Elementary eigenfunctions of OLi¹⁰⁺ at E = −1/2

An electron in ℝ³ has H = −½Δ − 8/r_A − 3/r_B in atomic units, with A and B fixed R apart. In ξ = (r_A+r_B)/R and η = (r_B−r_A)/R, some eigenfunctions are an exponential times a polynomial. At which distances does that happen for axial angular momentum 3 and energy −1/2? Which levels are these, and what bounds follow at other R?

Bounds are rounded outwards (lower ones down, upper ones up). Slacks come from the printed bounds.

Put p = (1/2)R and ψ = (x+iy)³f(ξ)g(η), with AB along z. Then 2r_Ar_B(H + 1/2) acts on fg as X + Y, where
X = −(ξ²−1)∂² − 8ξ∂ + p²(ξ²−1) − 22pξ and Y = −(1−η²)∂² + 8η∂ + p²(1−η²) − 10pη,
the last coefficients being R times the charges' sum 11 and difference 5. A solution needs Xf = αf and Yg = −αg. With s = ξ − 1, X acts as follows on the powers of s that multiply e^(−ps):
1 → −14p − 14ps,
s → −8 + (−10p − 8)s − 12ps²,
s² → −20s + (−6p − 18)s² − 10ps³,
s³ → −36s² + (−2p − 30)s³ − 8ps⁴,
s⁴ → −56s³ + (2p − 44)s⁴ − 6ps⁵,
s⁵ → −80s⁴ + (6p − 60)s⁵ − 4ps⁶,
s⁶ → −108s⁵ + (10p − 78)s⁶ − 2ps⁷,
s⁷ → −140s⁶ + (14p − 98)s⁷.
So it keeps polynomials of degree 7. In w = −η − 1, −Y has the same form, and keeps those of degree 1:
1 → −2p − 2pw,
w → −8 + (2p − 8)w.

The leading minors of α minus the first tridiagonal matrix begin
α + 14p,
α² + 24pα + 8α + 140p²,
α³ + 30pα² + 26α² + 284p²α + 240pα + 144α + 840p³ − 840p²,
α⁴ + 32pα³ + 56α³ + 344p²α² + 832pα² + 924α² + 1408p³α − 480p²α + 4608pα + 4320α + 1680p⁴ − 26880p³ − 25200p².
The leading minors of α minus the second tridiagonal matrix are
α + 2p,
α² + 8α − 4p².
Eliminating α, the two determinants share a root, for p ≠ 0, exactly when 16384p¹⁰ − 4072448p⁸ + 292931584p⁶ − 5286957120p⁴ + 24578845200p² + 10760124375 = 0. That has 4 positive roots. The zeros of f on ξ > 1 and of g on |η| < 1 then say which level it is, by Sturm's theorem, and it is named after its united-atom limit.

p ≈ 2.871, R₀ in [5.7427, 5.7428], α ≈ 3.00: f ≈ (ξ+0.66)(ξ−1.34)(ξ−1.77)(ξ−2.36)(ξ−3.13)(ξ−4.13)(ξ−5.52)e^(−pξ) has 6 nodes and g ≈ (η+1.92)e^(pη) has no node, so this is 10fφ.
p ≈ 3.995, R₀ in [7.9907, 7.9908], α ≈ −12.94: f ≈ (ξ+0.80)(ξ+0.50)(ξ−1.29)(ξ−1.68)(ξ−2.20)(ξ−2.90)(ξ−3.88)e^(−pξ) has 5 nodes and g ≈ (η−0.62)e^(pη) has one node, so this is 10gφ.
p ≈ 9.873, R₀ in [19.745, 19.746], α ≈ 16.15: f ≈ (ξ+0.90)(ξ+0.73)(ξ−1.09)(ξ−1.22)(ξ−1.40)(ξ−1.66)(ξ−2.03)e^(−pξ) has 5 nodes and g ≈ (η+1.22)e^(pη) has no node, so this is 9fφ.
p ≈ 11.28, R₀ in [22.563, 22.564], α ≈ −26.92: f ≈ (ξ+0.92)(ξ+0.81)(ξ+0.64)(ξ−1.10)(ξ−1.24)(ξ−1.44)(ξ−1.75)e^(−pξ) has 4 nodes and g ≈ (η−0.84)e^(pη) has one node, so this is 9gφ.

By the virial theorem the product RE falls along a level as R grows. So (−1/2)R₀/R is a lower bound at every R < R₀, and an upper bound at every R > R₀. Here it is beside enclosures from long Laguerre and Legendre series with proved tails, the slack being its distance from their nearer end:
level | R | bound | enclosure | slack/(−E)
10fφ | 5.5 | E ≥ −0.5221 | [−0.5030, −0.5029] | 3.8%
10fφ | 6 | E ≤ −0.4785 | [−0.4970, −0.4969] | 3.7%
10gφ | 7.5 | E ≥ −0.5328 | [−0.5055, −0.5054] | 5.4%
10gφ | 8.5 | E ≤ −0.4700 | [−0.4947, −0.4946] | 5.0%
9fφ | 19 | E ≥ −0.5197 | [−0.5029, −0.5028] | 3.3%
9fφ | 20 | E ≤ −0.4936 | [−0.4991, −0.4990] | 1.1%
9gφ | 21 | E ≥ −0.5373 | [−0.5060, −0.5059] | 6.2%
9gφ | 24 | E ≤ −0.4700 | [−0.4951, −0.4950] | 5.1%